BH⁵⁺ at a bond length of 0.25: a lower bound from the local energy, built term by term

An electron moves around two fixed nuclei on the z axis: A, of charge 5, at z = −0.125, and B, of charge 1, at z = 0.125. The boron nucleus is A, not B. The electron's distances are a from A and b from B. E is the ground-state energy. In atomic units, without the constant Coulomb energy between A and B,
  H = −∇²/2 + V, with V = −5/a − 1/b.
A large variational calculation gives E ≈ −15.9174 (computed), and the continuum starts at 0. The task is to prove a lower bound without a basis set.

The configurations are |a − b| ≤ 0.25 ≤ a + b. Let c = (a² + b² − 0.0625)/(2ab), the cosine of the angle between the directions to A and B. The lowest state is unique and has no nodes, so it is a function of a and b. With Δ = ∇²,
  |∇a|² = 1, |∇b|² = 1, ∇a·∇b = c, Δa = 2/a, Δb = 2/b.

The local energy of φ = exp(−S) is
  W = Hφ/φ = V + ΔS/2 − |∇S|²/2.
For any state ψ of this form, integration by parts gives ⟨ψ|H − W|ψ⟩ = ∫|∇ψ − ψ∇φ/φ|²/2 ≥ 0, so E ≥ inf W (Barta's inequality). Here S must be finite inside the region. It may have cusps, but no kink across a surface, which would add a delta function to W. W is concave in the coefficients of S, so optimizing them is a convex problem with one constraint for each configuration, and only a few constraints are active. Adding a multiple of f to S changes W at the rate Δf/2 − ∇S·∇f. It can raise the best bound by at most its coefficient times the sum of these rates, weighted by the active constraints' Lagrange multipliers. Limits are for ε → 0⁺. Where W diverges, the constraint is that its leading coefficient is not negative, and the rates are those of that coefficient. The rates use the printed coefficients. Multipliers and optimized values are only computed. The multipliers add up to 1, apart from those where W diverges, and negligible ones are left out. “Proved” means that W ≥ the bound, with its denominators cleared, was verified rigorously for all configurations by Bernstein subdivision. Proved bounds are rounded down, and the gaps and their percentages come from the bounds and E as printed.

Start with S = αa + βb, for which
  W = (α − 5)/a + (β − 1)/b − α²/2 − β²/2 − αβc.
With β = 1 and α = 5, E ≥ −18 is proved, which leaves a gap of 2.1 to the computed E.
At the optimum, the active constraints are:
  (1) a = 0.5, b = 0.75 (on the axis, on the side of A): W = −α²/2 − αβ − β²/2 + 2α + 4β/3 − 34/3, multiplier 1
  (2) a = 0.25 + ε, b = ε (at B): εW → β − 1, multiplier 4.7
  (3) a = ε, b = 0.25 + ε (at A): εW → α − 5, multiplier 4
Constraint (1) lies on a = b − 0.25, where
  W = (β − 1)/b − (α + β)²/2 + 4(α − 5)/(4b − 1).

Each new term comes from a scan of simple ones, with constants sized from the variational wave function. Every candidate in turn is added, with all the coefficients roughly optimized, and one is picked by how much of the gap it closes, with a penalty for a long Δf. The other candidates shown are sampled afterwards, favouring those that gain, but leaving out any that beat it or nearly tie. Pairs of the candidates shown are tried too, though some may be skipped. A pair is kept only if it looks clearly better than those tried that include the term picked and have no tiny coefficient. The search also tries dropping a term that it added earlier, or changing any constant in it. These tries are reported only when they are adopted.

Round 1. About 30 candidates are tried for a term γf, including these:
  f = ln(0.75 + a − b), Δf = 2/(a(0.75 + a − b)) − 2/(b(0.75 + a − b)) + 2(c − 1)/(0.75 + a − b)².
  f = (a − b)⁴, Δf = 8(a − b)³/a − 8(a − b)³/b + 24(1 − c)(a − b)².
  f = ln(1.25 − a + b), Δf = −2/(a(1.25 − a + b)) + 2/(b(1.25 − a + b)) + 2(c − 1)/(1.25 − a + b)².
  f = ln(0.3 + a²), Δf = 6/(0.3 + a²) − 4a²/(0.3 + a²)².
  f = (a − b)², Δf = 12 − 4a/b − 4b/a − 4c.
  f = ln(0.03 + a²), Δf = 6/(0.03 + a²) − 4a²/(0.03 + a²)².
With all the coefficients optimized again:
  f | rates at (1), (2), (3) | weighted sum | best γ | bound
  ln(0.75 + a − b) | 1.3, −1, 2 | 4.6 | 0.66 | −16.51
  (a − b)⁴ | −0.042, −0.063, −0.063 | −0.59 | −5.2 | −16.72
  ln(1.25 − a + b) | −0.44, 1, −0.67 | 1.6 | 1.9 | −16.14
  ln(0.3 + a²) | −7.1, 0, 0 | −7.1 | no gain (meaning under about 1% of what is left to gain)
  (a − b)² | −0.33, −0.5, −0.5 | −4.7 | −0.64 | −16.27
  ln(0.03 + a²) | −17, 0, 0 | −17 | no gain
Keep ln(1.25 − a + b), so that S = αa + βb + γ ln(1.25 − a + b).
With γ = 1.9, β = −0.84 and α = 6.34, E ≥ −16.15 is proved, which leaves a gap of 0.23.
At the optimum, the active constraints are:
  (1) a = 0.178, b = 0.315 (on the side of A): multiplier 0.89
  (2) a = 0.37, b = 0.12 (on the axis, on the side of B): multiplier 0.11
Constraint (2) lies on a = 0.25 + b, where
  W = (β + γ − 1)/b − (α + β)²/2 + 4(α − γ − 5)/(1 + 4b).

Round 2. About 30 candidates are tried for a term δf, including these:
  f = ln(0.35 − a + b), Δf = −2/(a(0.35 − a + b)) + 2/(b(0.35 − a + b)) + 2(c − 1)/(0.35 − a + b)².
  f = ln(0.3 + a²).
  f = ln(0.5 + b²), Δf = 6/(0.5 + b²) − 4b²/(0.5 + b²)².
  f = ab/(2 + a + b), Δf = 2a/(b(2 + a + b)) + 2b/(a(2 + a + b)) + 2c/(2 + a + b) − 2a(2 + c)/(2 + a + b)² − 2b(2 + c)/(2 + a + b)² + 4ab(1 + c)/(2 + a + b)³.
  f = (a − b)⁶, Δf = 12(a − b)⁵/a − 12(a − b)⁵/b + 60(1 − c)(a − b)⁴.
  f = ab/(0.1 + ab), Δf = −5(1 − 48a² − 10ab − 48b² + 160a³b + 160ab³)/(8ab(1 + 10ab)³).
  f = (a − b)⁴.
With all the coefficients optimized again:
  f | rates at (1), (2) | weighted sum | best δ | bound
  ln(0.35 − a + b) | −3.1, 56 | 3.4 | 0.015 | −16.128
  ln(0.3 + a²) | 2.8, −3.9 | 2.1 | 0.059 | −16.042
  ln(0.5 + b²) | 0.71, 3.2 | 0.98 | 0.16 | −16.049
  ab/(2 + a + b) | 0.14, 0.54 | 0.18 | 0.52 | −16.044
  (a − b)⁶ | 0.0039, −0.033 | −0.00016 | no gain
  ab/(0.1 + ab) | −2.6, 0.24 | −2.3 | −0.050 | −16.052
  (a − b)⁴ | 0.081, −0.35 | 0.034 | 0.23 | −16.136
Keep ln(0.3 + a²), so that S = αa + βb + γ ln(1.25 − a + b) + δ ln(0.3 + a²).
With δ = 0.06, γ = 2.05, β = −0.96 and α = 6.375, E ≥ −16.045 is proved, which leaves a gap of 0.13.
At the optimum, the active constraints are:
  (1) a = 0.317, b = 0.285 (on the side of B): multiplier 0.46
  (2) a = 0.096, b = 0.278 (on the side of A): multiplier 0.31
  (3) a = 0.401, b = 0.235 (on the side of B): multiplier 0.23

Round 3. About 25 candidates are tried for a term ηf, including these:
  f = a²/(0.03 + a²), Δf = 6/(0.03 + a²) − 14a²/(0.03 + a²)² + 8a⁴/(0.03 + a²)³.
  f = ab, Δf = 2a/b + 2b/a + 2c. It makes ε²W → −2η² at a = 1/ε + 0.25, b = 1/ε, so η = 0.
  f = ln(0.3 + a − b), Δf = 2/(a(0.3 + a − b)) − 2/(b(0.3 + a − b)) + 2(c − 1)/(0.3 + a − b)².
  f = ln(0.5 + b²).
  f = (a − b)⁴.
  f = 1/(a + b), Δf = −1/(8ab(a + b)³).
  f = ab/(2 + a + b).
With all the coefficients optimized again:
  f | rates at (1), (2), (3) | weighted sum | best η | bound
  a²/(0.03 + a²) | −6.0, 21, −3.8 | 2.9 | 0.00077 | −16.040
  ln(0.3 + a − b) | −8.3, −2.8, −6.1 | −6.1 | no gain
  ln(0.5 + b²) | 0.87, 2.1, 1.1 | 1.3 | 0.074 | −15.971
  (a − b)⁴ | 0.0040, 0.11, 0.017 | 0.040 | no gain
  1/(a + b) | 22, 12, 22 | 19 | 0.0019 | −16.020
  ab/(2 + a + b) | −0.12, 0.72, −0.11 | 0.14 | 0.51 | −16.002
Keep ln(0.5 + b²), so that S = αa + βb + γ ln(1.25 − a + b) + δ ln(0.3 + a²) + η ln(0.5 + b²).
With η = 0.07, δ = 0.06, γ = 2.07, β = −1.054 and α = 6.39, E ≥ −15.973 is proved, which leaves a gap of 0.056.
At the optimum, the active constraints are:
  (1) a = 0.42, b = 0.49 (on the side of A): multiplier 0.5
  (2) a = 0.115, b = 0.261 (on the side of A): multiplier 0.45
  (3) a = 0.31, b = 0.06 (on the axis, on the side of B): multiplier 0.05

Round 4. About 25 candidates are tried for a term ζf, including these:
  f = ln(0.2 + b²), Δf = 6/(0.2 + b²) − 4b²/(0.2 + b²)².
  f = ab. It makes ε²W → −2ζ² at a = 1/ε + 0.25, b = 1/ε, so ζ = 0.
  f = (a − b)².
  f = ln(0.35 − a + b).
  f = ab/(0.2 + a + b), Δf = 2a/(b(0.2 + a + b)) + 2b/(a(0.2 + a + b)) + 2c/(0.2 + a + b) − 2a(2 + c)/(0.2 + a + b)² − 2b(2 + c)/(0.2 + a + b)² + 4ab(1 + c)/(0.2 + a + b)³.
  f = ln(0.75 + a − b).
With all the coefficients optimized again:
  f | rates at (1), (2), (3) | weighted sum | best ζ | bound
  ln(0.2 + b²) | −6.45, 5.31, 11.4 | −0.27 | −0.0072 | −15.971
  (a − b)² | 0.32, 0.84, −6.7 | 0.20 | 0.13 | −15.956
  ln(0.35 − a + b) | −0.16, −6.4, 130 | 3.5 | 0.0078 | −15.965
  ab/(0.2 + a + b) | −1.47, 0.965, 5.23 | −0.039 | −0.056 | −15.970
  ln(0.75 + a − b) | −0.69, 1.1, −13 | −0.5 | −0.036 | −15.957
Keep (a − b)², so that S = αa + βb + γ ln(1.25 − a + b) + δ ln(0.3 + a²) + η ln(0.5 + b²) + ζ(a − b)².
With ζ = 0.13, η = 0.09, δ = 0.05, γ = 2.51, β = −1.4228 and α = 6.7473, E ≥ −15.958 is proved, which leaves a gap of 0.041.
At the optimum, the active constraints are:
  (1) a = 0.41, b = 0.5 (on the side of A): multiplier 0.46
  (2) a = 0.126, b = 0.274 (on the side of A): multiplier 0.24
  (3) a = 0.248, b = 0.127 (on the side of B): multiplier 0.18
  (4) a = 0.096, b = 0.285 (on the side of A): multiplier 0.07
  (5) a = 0.065, b = 0.296 (on the side of A): multiplier 0.05

Round 5. About 25 candidates are tried for a term κf, including these:
  f = ab/(0.5 + a + b), Δf = 2a/(b(0.5 + a + b)) + 2b/(a(0.5 + a + b)) + 2c/(0.5 + a + b) − 2a(2 + c)/(0.5 + a + b)² − 2b(2 + c)/(0.5 + a + b)² + 4ab(1 + c)/(0.5 + a + b)³.
  f = a²/(0.1 + a²), Δf = 6/(0.1 + a²) − 14a²/(0.1 + a²)² + 8a⁴/(0.1 + a²)³.
  f = ab/(0.3 + ab), Δf = −15(3 − 144a² − 10ab − 144b² + 160a³b + 160ab³)/(8ab(3 + 10ab)³).
  f = ab/(0.1 + ab).
With all the coefficients optimized again:
  f | rates at (1), (2), (3), (4), (5) | weighted sum | best κ | bound
  ab/(0.5 + a + b) | −1.26, 0.730, 1.14, 1.49, 3.28 | 0.069 | 0.32 | −15.939
  a²/(0.1 + a²) | −5.5, 8.6, −3.5, 14, 20 | 0.88 | 0.0015 | −15.956
  ab/(0.3 + ab) | −3.9, 2.6, 3.6, 4.7, 9.7 | 0.29 | 0.037 | −15.952
  ab/(0.1 + ab) | −4.7, 2.4, 5.3, 6.8, 19 | 0.79 | 0.024 | −15.946
Keep ab/(0.5 + a + b), so that S = αa + βb + γ ln(1.25 − a + b) + δ ln(0.3 + a²) + η ln(0.5 + b²) + ζ(a − b)² + κab/(0.5 + a + b).
With κ = 0.32, ζ = 0.24, η = 0.05, δ = 0.04, γ = 2.482, β = −1.4286 and α = 6.6826, E ≥ −15.94 is proved, which leaves a gap of 0.023.

In all, S = 6.6826a − 1.4286b + 2.482 ln(1.25 − a + b) + 0.04 ln(0.3 + a²) + 0.05 ln(0.5 + b²) + 0.24(a − b)² + 0.32ab/(0.5 + a + b)
gives E ≥ −15.94. The gap is 1.1% of the first one, and 0.14% of the binding energy. Optimized, all the terms give −15.939, and leaving out one that was added earlier would give:
  without ln(1.25 − a + b): −16.105
  without ln(0.3 + a²): −16.007
  without ln(0.5 + b²): −15.976
  without (a − b)²: −15.971